Both bounds from the moments of r₁₂: masses 3/2 and 1 with the repulsion 1/(10r)

In the 3D continuum, two particles around a fixed centre have, in scaled units,
H = p₁²/3 + p₂²/2 − 1/r₁ − 1/r₂ + V, with V = 1/(10r₁₂).
Bound the lowest energy E.

Final and intermediate bounds are rounded outwards (lower ones down, upper ones up), with their terms rounded in the safe direction and Δ down. Gaps come from the printed bounds.

1. The bare state. Without V the ground state is φ = exp(−3r₁/2 − r₂), at −5/4, and the next level is 3/8 higher. That alone gives E ≥ −1.25. Convolving the two clouds gives u = r₁₂ the density −(20.736u − 12.96u²)e^(−2u) + (20.736u + 8.64u²)e^(−3u), so
⟨1/u⟩ = 0.744, ⟨u⟩ = 1.852, ⟨u²⟩ = 13/3, ⟨u³⟩ = 27491/2250, ⟨u⁴⟩ = 725/18, ⟨u⁵⟩ = 410329/2700.

2. Lower bounds. For any f(u), write ⟨f⟩φ as fφ plus a part orthogonal to φ. A state's overlap with the first is limited by its ⟨V⟩, and with the second by its excitation energy, through Cauchy–Schwarz. So E ≥ −5/4 + Δ whenever 0 < Δ < 3/8 and ⟨f⟩²/Δ ≥ ⟨f²/V⟩ + Var f/(3/8 − Δ).
f = 1 is Bazley's choice: ⟨1/V⟩ ≤ 18.52 allows Δ = 0.05399, so E ≥ −1.19601.
f = 1 − 0.2u: f² = 1 − 0.4u + 0.04u², ⟨f⟩ ≥ 0.6296, ⟨f²/V⟩ ≤ 6.0740 and Var f ≤ 0.03614. As 0.6296²/0.06403 ≥ 6.0740 + 0.03614/(3/8 − 0.06403), E ≥ −1.18597.
f = 1 − 0.4u + 0.047u²: f² = 1 − 0.8u + 0.254u² − 0.0376u³ + 0.002209u⁴, ⟨f⟩ ≥ 0.46286, ⟨f²/V⟩ ≤ 3.1003 and Var f ≤ 0.03439. As 0.46286²/0.06670 ≥ 3.1003 + 0.03439/(3/8 − 0.06670), E ≥ −1.1833.

3. Upper bounds. The trial state g(u)φ lies ⟨(5/6)g′² + Vg²⟩/⟨g²⟩ above −5/4.
g = 1: E ≤ −5/4 + 0.0744 = −1.1756.
g = 1 + 0.05u: g² = 1 + 0.1u + 0.0025u² and g′² = 0.0025, so E ≤ −5/4 + (0.002084 + 0.084863)/1.1960 ≤ −1.17730.
A quadratic term would gain less than 0.0002 (uncertified).

Result: −1.1833 ≤ E ≤ −1.17730. Relative to the trial energy's rise above step 1, 0.0727, the gaps are 25.7% (constant f), 11.9% (linear f) and 8.3% (quadratic f). A large basis gives −1.17762 (uncertified), 0.00568 above the lower bound and 0.00032 below the upper.